Delsarte–Yudin and Cohn–Woo three-point bounds for 32 particles on the sphere S⁴ with the Gaussian core exp(−4r²)

N = 32 classical particles lie on the unit sphere in ℝ⁵, and r is the chord between two. The energy E sums exp(−4r²) over all 496 pairs, and E₀ is its minimum.

Bounds are rounded outwards (lower ones down, upper ones up). The percentages that pairs and triples leave or close come from the printed bounds.

With t = x·y = 1 − r²/2, a pair has f(t) = exp(8t − 8). The zonal polynomials of S⁴ are P₁ = t, P₂ = (5t² − 1)/4, P₃ = (7t³ − 3t)/4, P₄ = (21t⁴ − 14t² + 1)/8, P₅ = (33t⁵ − 30t³ + 5t)/8, P₆ = (429t⁶ − 495t⁴ + 135t² − 5)/64, … By the addition theorem, each structure factor S_k = 1 + (1/16) Σ_pairs P_k(t) is a sum of squares. For h = Σ c_k P_k,
E = 512 c₀ − 16 h(1) + Σ_pairs (f − h) + 16 Σ_(k≥1) c_k S_k,
so E₀ ≥ 512 c₀ − 16 h(1) if h ≤ f and c₁, c₂, … ≥ 0.

Where should h touch f? The uniform moments are ⟨t^j⟩ = 0, 1/5, 0, 3/35, 0, 1/21, … If S₁ to S_m vanished, a particle's 31 partners would have Σ t^j = 32⟨t^j⟩ − 1 = −1, 27/5, −1, 61/35, −1, 11/21, … up to j = m. Rule m, the Gauss or Radau quadrature for these sums, puts w partners at each root t of a polynomial. As f's derivatives are nonnegative, its Hermite interpolant there is an h ≤ f. Each has c_k ≥ 0, and proves E₀ ≥ 16 Σ w f. The last column is the rule's own 1 + Σ w P_(m+1)(t), which no real configuration can make negative. All entries are calculated from the unrounded t and w.
m | polynomial | t (w) | f(t) | lower bound | S_(m+1)
1 | 31t + 1 | −1/31 (31) | 0.0002592 | 0.12 | −6.7
2 | (t + 1)(75t − 11) | −1 (4.84), 0.147 (26.16) | 1.125×10⁻⁷, 0.001084 | 0.45 | −6.6
3 | 65t² + 10t − 11 | −0.495 (13.85), 0.342 (17.15) | 6.373×10⁻⁶, 0.005157 | 1.416 | −1.8
4 | (t + 1)(77t² − 2t − 11) | −1 (1.13), −0.365 (15.28), 0.391 (14.59) | 1.125×10⁻⁷, 1.806×10⁻⁵, 0.007669 | 1.795 | −0.39
5 | 42t³ + 35t² − 8t − 5 | −0.898 (1.85), −1/3 (14.95), 0.398 (14.19) | 2.549×10⁻⁷, 2.331×10⁻⁵, 0.008086 | 1.8420 | 3.5
At m = 6, the rule has a root outside (−1, 1). Rule 5 has S₇ = 1.6, S₈ = −0.71, S₉ = 0.86, S₁₀ = 1.2, S₁₁ = 1.2. Imposing S_k ≥ 0 up to k = 20 gives 1.8471.

For an explicit h of degree 5, round the nodes to −0.9, −0.9, −0.3, −0.3, 0.4, 0.4 (doubled where h is tangent). Calculated unrounded and shown to 7 decimals, f's divided differences are
order 0: 0.0000003, 0.0000003, 0.0000304, 0.0000304, 0.0082297, 0.0082297
order 1: 0.000002, 0.0000503, 0.0002435, 0.0117133, 0.065838
order 2: 0.0000805, 0.0003219, 0.0163855, 0.077321
order 3: 0.0004024, 0.0123566, 0.0870507
order 4: 0.0091955, 0.057457
order 5: 0.0371242
h = 0.0000003 + 0.000002(t + 0.9) + 0.0000805(t + 0.9)² + 0.0004024(t + 0.9)²(t + 0.3) + 0.0091955(t + 0.9)²(t + 0.3)² + 0.0371242(t + 0.9)²(t + 0.3)²(t − 0.4)
= −0.0002471 − 0.0002674t + 0.0137868t² + 0.0603384t³ + 0.0834439t⁴ + 0.0371242t⁵
= 0.0096625 + 0.034431 P₁ + 0.0555329 P₂ + 0.0537643 P₃ + 0.0317882 P₄ + 0.0089998 P₅.
Here f − h = (t + 0.9)²(t + 0.3)²(t − 0.4)² f⁽⁶⁾(ξ)/720 ≥ 0, h(1) = 0.1941787 and E₀ ≥ 1.840.

Could real particles follow rule 5? Call its shells A, B, C. The polynomials ℓ_a = Σ ℓ_ak P_k that are 1 on shell a and 0 on the others are 0.0922 − 0.0881 P₁ + 1.0939 P₂, 0.3808 − 1.2115 P₁ − 1.9385 P₂, 0.5271 + 1.2997 P₁ + 0.8445 P₂. Sums of their products would be uniform averages, so a pair in shell c, at t, would carry 32 Σ ℓ_ak ℓ_bk P_k(t)/n_k − ℓ_a(1)δ_bc − ℓ_b(1)δ_ac triangles with the other sides a and b, where n_k = 1, 5, 14 counts harmonics. The table uses the unrounded t and ℓ, and takes each triangle on one of its sides.
ab on c | Gram determinant | count
AA on A | −2.865 | 0.103
AB on A | −1.261 | −0.393
AC on A | −0.129 | 1.141
BB on A | −0.228 | 2.712
BC on A | 0.163 | 12.635
CC on A | −0.407 | 0.419
BB on B | 0.593 | 6.092
BC on B | 0.708 | 7.526
CC on B | 0.467 | 5.105
CC on C | 0.651 | 7.762
The count is negative for AB on A. The count is positive, although a negative determinant forbids the triangle, for AA on A, AC on A, BB on A and CC on A.

For three distinct particles x, y, z let u = x·y, v = x·z, p = y·z − uv and q = (1 − u²)(1 − v²). The zonal polynomials of the azimuths about x become Q₀ = 1, Q₁ = p, Q₂ = (4p² − q)/3, Q₃ = 2p³ − pq, Q₄ = (16p⁴ − 12p²q + q²)/5, Q₅ = (16p⁵ − 16p³q + 3pq²)/3, … Averaged over triples, M_k[i, j] = 30⟨u^i v^j Q_k⟩ + ⟨u^(i+j) (1 − u²)^k⟩ is positive semidefinite, by the same addition theorem, and the Gram determinant requires q ≥ p². A semidefinite program adds this up to total degree D, and interval arithmetic verifies its bound.
D | moments | nearest shells t (w) with w > 0.06, uncertified | lower bound | seconds
10 | 66 | −1 (0.6), −0.93 (0.6), −0.44 (9.6), −0.2 (6.4), 0.4 (13.8) | 1.8724 | 0.9
12 | 101 | …, −0.94 (0.6), −0.47 (7.1), −0.26 (8.3), 0.1 (1), 0.41 (13.4) | 1.8903 | 1.4
14 | 146 | …, −0.51 (2.8), −0.36 (10), −0.11 (3.1), 0.29 (1.8), 0.41 (12.1) | 1.8990 | 2.5
16 | 203 | …, −0.41 (11.3), −0.2 (2.5), −0.04 (2.3), 0.38 (7.5), 0.44 (6) | 1.9066 | 29

The best of 1000 numerical descents has, numerically, 2 kinds of site (20 + 12). Its pairs lie at t = −1 (×16), −0.447 (×120), −1/3 (×90), −1/5 (×30), 1/5 (×30), 1/3 (×90), 0.447 (×120), where f = 1.125×10⁻⁷, 9.373×10⁻⁶, 2.331×10⁻⁵, 6.773×10⁻⁵, 0.001662, 0.004828, 0.01201 (at the unrounded t). Its verified energy gives 1.9066 ≤ E₀ ≤ 1.9305. Pairs alone leave 4.3% of the upper bound. Triples close 30.3% of that at D = 10, 51.8% at D = 12, 62.2% at D = 14 and 71.3% at D = 16, leaving 1.2%.

At D = 12 the gain over pairs (uncertified) falls to 86% without M₀, 25% without M₁, 58% without M₂ and 78% without M₃. It stays above 95% without any one of q ≥ p², M₄ and M₅. These tests don't cover the other constraints. At D = 16, S₁ to S₉ are 0.00028, 0.0013, 0, 0.0018, 0.078, 3.7, 0.48, 0.76, 0.093 in the relaxed optimum (where 0 means under 10⁻⁴) and 0, 0, 0, 0.0053, 0, 4.1, 0, 0.95, 0 in the trial. On the trial, the certificate's slack comes from penalized triangles (53%), M₃ (17%), M₄ (16%), M₀ (10%) and smaller terms (4%).